The anatomy of a DQG certificate for HAlP, (9e, 9o)

The model geometry is linear, with these bond lengths in Å: Al–P 2.15; Al–H 1.58. H is the Coulomb Hamiltonian of 9 electrons in the 9 natural orbitals of a ²B₁ CASSCF/cc-pVTZ solution, with 10 inner orbitals (6 a₁, 2 b₁, 2 b₂) kept full. This finite model is defined by its integrals in double precision, and its lower bounds say nothing about the continuum.

Orbitals (C2v labels; main atomic weights; outer means beyond the valence shells):
1 (a₁): σ(Al–P); P 3s 62%, Al 3s 18%
2 (a₁): σ(Al–H); H 1s 49%, Al 3p 24%
3 (b₂): π(Al–P); P 3p 73%, Al 3p 26%
4 (a₁): σ(Al–P); P 3p 57%, P 3s 19%
5 (b₁): π(Al–P); P 3p 81%, Al 3p 17%
6 (b₂): π*(Al–P); Al 3p 56%, P 3p 26%, non-valence 18%
7 (a₁): σ*(Al–P, Al–H); Al 3s 44%, P 3p 26%
8 (b₁): partly outer π
9 (a₁): σ*(Al–P, Al–H); Al 3p 39%, H 1s 23%, non-valence 26%

The determinant Φ with occupations |222210000⟩ and unpaired spins up lies at −583.1984 hartree. E is H's lowest doublet eigenvalue, in millihartree (mEh) from there, and −E will be called the correlation energy. Which spin and symmetry blocks of the D, Q and G conditions carry the lower bound, and which squares hold its slack?

Energy bounds are rounded outwards (lower ones down, upper ones up). The gaps and percentages that follow come from the printed numbers, except the channels' shares in Φ and Ψ, which are rounded to add up to 100%.

⟨H⟩ is linear in the one- and two-electron density matrices (the moments), so its minimum under conditions that every state obeys is a lower bound, here certified in interval arithmetic. The minimizing moments are called the optimum. With annihilators a, occupations n = a†a and their total N, ⟨B†B⟩ ≥ 0 for any linear combination B of monomials aa (D), a†a† (Q) or a†a (G). For aaa (T1) or a†aa (T2), the three-electron terms cancel in ⟨B†B + BB†⟩ ≥ 0. T2′ is ⟨B†B + CC†⟩ ≥ 0, where C is of type a†aa and B adds single annihilators to it. The moments are averaged over the doublet (Φ's and Ψ's below, too), and obey the sum rules ⟨S²⟩ = 3/4 and ⟨X(N − 9)⟩ = 0 for X = 1 or a†a. So the 9 electrons form 12 singlet and 24 triplet pairs, as do the 9 holes. The singlet operators are P(p,q) = (a_p↑a_q↓ + a_q↑a_p↓)/√2, P(p,p) = a_p↑a_p↓ and C(p,q) = (a†_p↑a_q↑ + a†_p↓a_q↓)/√2, and the triplets are represented by R(p,q) = a_p↑a_q↑ and M(p,q) = a†_p↑a_q↓. Each condition thus splits into a singlet and a triplet channel, which are matrices with a row for each operator.

Full CI (2,200 ²B₁ functions) gives a state Ψ with the leading weights |222210000⟩ 0.922, |220212000⟩ 0.012, |221111100⟩ 0.010, |221201010⟩ 0.0058, |122120010⟩ 0.0050, |222010200⟩ 0.0049 and occupations 1.988, 1.974, 1.950, 1.942, 0.994, 0.057, 0.047, 0.029, 0.018. Another doublet lies only about 9.6 mEh higher, so an optimum may resemble a mixture of states more than Ψ. Ψ proves E ≤ −75.229 and is numerically exact, so a lower bound's gap to that is its own slack. DQG gives E ≥ −105.3 in 0.2 s, a gap of 30.071 mEh, or 40% of the correlation energy.

The multipliers found write H − L = Σ w B†B, with L the bound and w ≥ 0 in mEh, up to the sum rules and the spin average. So in Φ the squares add up to −L = 105.3 mEh. These are the largest, with the leading terms of each normalized B (all such details are uncertified).
block | terms of B that annihilate Φ | its other terms | w | ⟨B†B⟩ in Φ | product
G singlet A₁ | 0.43 C(7,9) − 0.38 C(4,7) + 0.31 C(3,6) + … | −0.43 C(2,2) + 0.15 C(1,1) + 0.13 C(5,5) + 0.13 C(4,4) + 0.12 C(6,3) + … | 951 | 0.029 | 27.6
G singlet A₁ | 0.52 C(4,9) + 0.39 C(2,7) + 0.28 C(5,8) + … | −0.27 C(2,2) + 0.16 C(1,1) + 0.11 C(8,5) − 0.10 C(6,3) + 0.08 C(3,3) + … | 467 | 0.029 | 13.5
Q singlet A₁ | 0.63 P†(1,4) + 0.45 P†(1,1) + 0.43 P†(4,4) + … | −0.11 P†(5,8) + 0.09 P†(6,6) + 0.07 P†(8,8) + 0.06 P†(7,7) + 0.05 P†(7,9) + … | 372 | 0.024 | 8.93
G singlet B₁ | 0.74 C(4,8) − 0.42 C(1,5) − 0.33 C(5,9) + … | −0.16 C(5,1) + 0.11 C(8,4) − 0.05 C(9,5) − 0.04 C(5,2) − 0.04 C(7,5) + … | 318 | 0.028 | 8.90
That is 56% of the sum.

In Ψ they add up to the gap, and the bound would be exact if every B annihilated Ψ. These are the largest there.
block | terms of B that annihilate Φ | its other terms | w | ⟨B†B⟩ in Ψ | product
G singlet A₁ | 0.43 C(7,9) − 0.38 C(4,7) + 0.31 C(3,6) + … | −0.43 C(2,2) + 0.15 C(1,1) + 0.13 C(5,5) + 0.13 C(4,4) + 0.12 C(6,3) + … | 951 | 0.0024 | 2.28
G singlet B₁ | 0.74 C(4,8) − 0.42 C(1,5) − 0.33 C(5,9) + … | −0.16 C(5,1) + 0.11 C(8,4) − 0.05 C(9,5) − 0.04 C(5,2) − 0.04 C(7,5) + … | 318 | 0.0067 | 2.13
G singlet B₂ | 0.67 C(4,6) + 0.56 C(1,3) + 0.24 C(2,6) + … | 0.09 C(6,4) + 0.04 C(6,2) + 0.03 C(9,3) + 0.02 C(6,1) + … | 208 | 0.0068 | 1.41
G triplet A₁ | 0.52 M(1,1) − 0.35 M(1,9) − 0.34 M(7,9) + … | 0.05 M(6,3) + 0.04 M(5,5) − 0.04 M(8,5) − 0.03 M(7,4) + 0.02 M(7,2) + … | 279 | 0.0049 | 1.37
That is 24% of the sum.

Each channel's share of those two sums, over all its squares before rounding, and the bound without it:
channel | rows | in Φ | in Ψ | E ≥ without it | factor on the gap
D singlet | 45 | 15% | 11% | −113.5 | ×1.27
D triplet | 36 | < 1% | 11% | −109.4 | ×1.14
Q singlet | 45 | 18% | 20% | −130.2 | ×1.83
Q triplet | 36 | < 1% | < 1% | −105.3 | ×1.00
G singlet | 81 | 56% | 40% | −650 | ×19.1
G triplet | 81 | 11% | 18% | −118.8 | ×1.45

Without the G singlet, the optimum violates G, for example on orbitals 3 [π(Al–P)], 6 [π*(Al–P)] and 7, 9 [σ*(Al–P, Al–H)]. Take B₁ = a†₃↑a₆↑, B₂ = a†₇↑a₉↑ and B₃ = a†₇↓a₉↓.
rounded mean of | Ψ | optimum
B₁†B₁ = (1−n₃↑)n₆↑ = n₆↑ − n₃↑n₆↑ | 0.023 | 0.231
B₂†B₂ = (1−n₇↑)n₉↑ = n₉↑ − n₇↑n₉↑ | 0.008 | 0.037
B₃†B₃ = (1−n₇↓)n₉↓ = n₉↓ − n₇↓n₉↓ | 0.008 | 0.037
B₁†B₂ = a†₆↑a₃↑a†₇↑a₉↑ = a†₆↑a†₇↑a₉↑a₃↑ | 0.000 | −0.147
B₁†B₃ = a†₆↑a₃↑a†₇↓a₉↓ = a†₆↑a†₇↓a₉↓a₃↑ | 0.000 | −0.144
B₂†B₃ = a†₉↑a₇↑a†₇↓a₉↓ = −a†₇↓a†₉↑a₉↓a₇↑ | 0.004 | −0.075
For B = B₁ + B₂ + B₃, the last column gives ⟨B†B⟩ = 0.231 + 0.037 + 0.037 − 2×0.147 − 2×0.144 − 2×0.075 = −0.427, against 0.047 in Ψ.

Without the Q singlet, the optimum violates Q, for example on orbital 5 [π(Al–P)]. For B = a†₅↑a†₅↓, B†B = (1−n₅↑)(1−n₅↓) = 1 − n₅↑ − n₅↓ + n₅↑n₅↓ has the mean 0.012 in Ψ, but −0.105 in that optimum.

Without the G triplet, the optimum violates G, for example on orbitals 1, 4 [σ(Al–P)]. For B = a†₁↑a₄↓, B†B = (1−n₁↑)n₄↓ = n₄↓ − n₁↑n₄↓ has the mean 0.003 in Ψ, but −0.009 in that optimum.

Without the D singlet, the optimum violates D, for example on orbitals 5 [π(Al–P)] and 8 [partly outer π]. Take B₁ = a₅↓a₅↑ and B₂ = a₈↓a₈↑.
rounded mean of | Ψ | optimum
B₁†B₁ = n₅↑n₅↓ | 0.006 | 0.256
B₂†B₂ = n₈↑n₈↓ | 0.005 | 0.017
B₁†B₂ = a†₅↑a†₅↓a₈↓a₈↑ | 0.000 | −0.090
In the last column the cross term's size exceeds the Cauchy–Schwarz limit √(0.256×0.017) = 0.066. For B = B₁ + 3B₂, ⟨B†B⟩ = 0.256 + 9×0.017 − 6×0.090 = −0.131, against 0.051 in Ψ.

Without the D triplet, the optimum violates D, for example on orbitals 3 [π(Al–P)] and 6 [π*(Al–P)]. For B = a₆↑a₃↑, B†B = n₃↑n₆↑ has the mean 0.005 in Ψ, but −0.009 in that optimum.

Dropping a single symmetry block of G gives these lower bounds, and factors on the gap.
symmetry | rows | singlet | triplet
A₁ | 33 | −635 (×18.6) | −116.7 (×1.38)
A₂ | 8 | −106.1 (×1.03) | −105.3 (×1.00)
B₁ | 20 | −124.4 (×1.64) | −105.9 (×1.02)
B₂ | 20 | −113.6 (×1.28) | −105.7 (×1.01)

Adding three-index channels to DQG, one at a time:
added | rows | E ≥ | gap closed | seconds
T1 doublet | 240 | −89.25 | 53% | 0.4
T1 quartet | 84 | −100.7 | 15% | 0.2
T2′ doublet | 738 | −76.697 | 95% | 2.8
T2′ quartet | 324 | −92.78 | 42% | 0.5
all four | 1386 | −76.462 | 96% | 3.9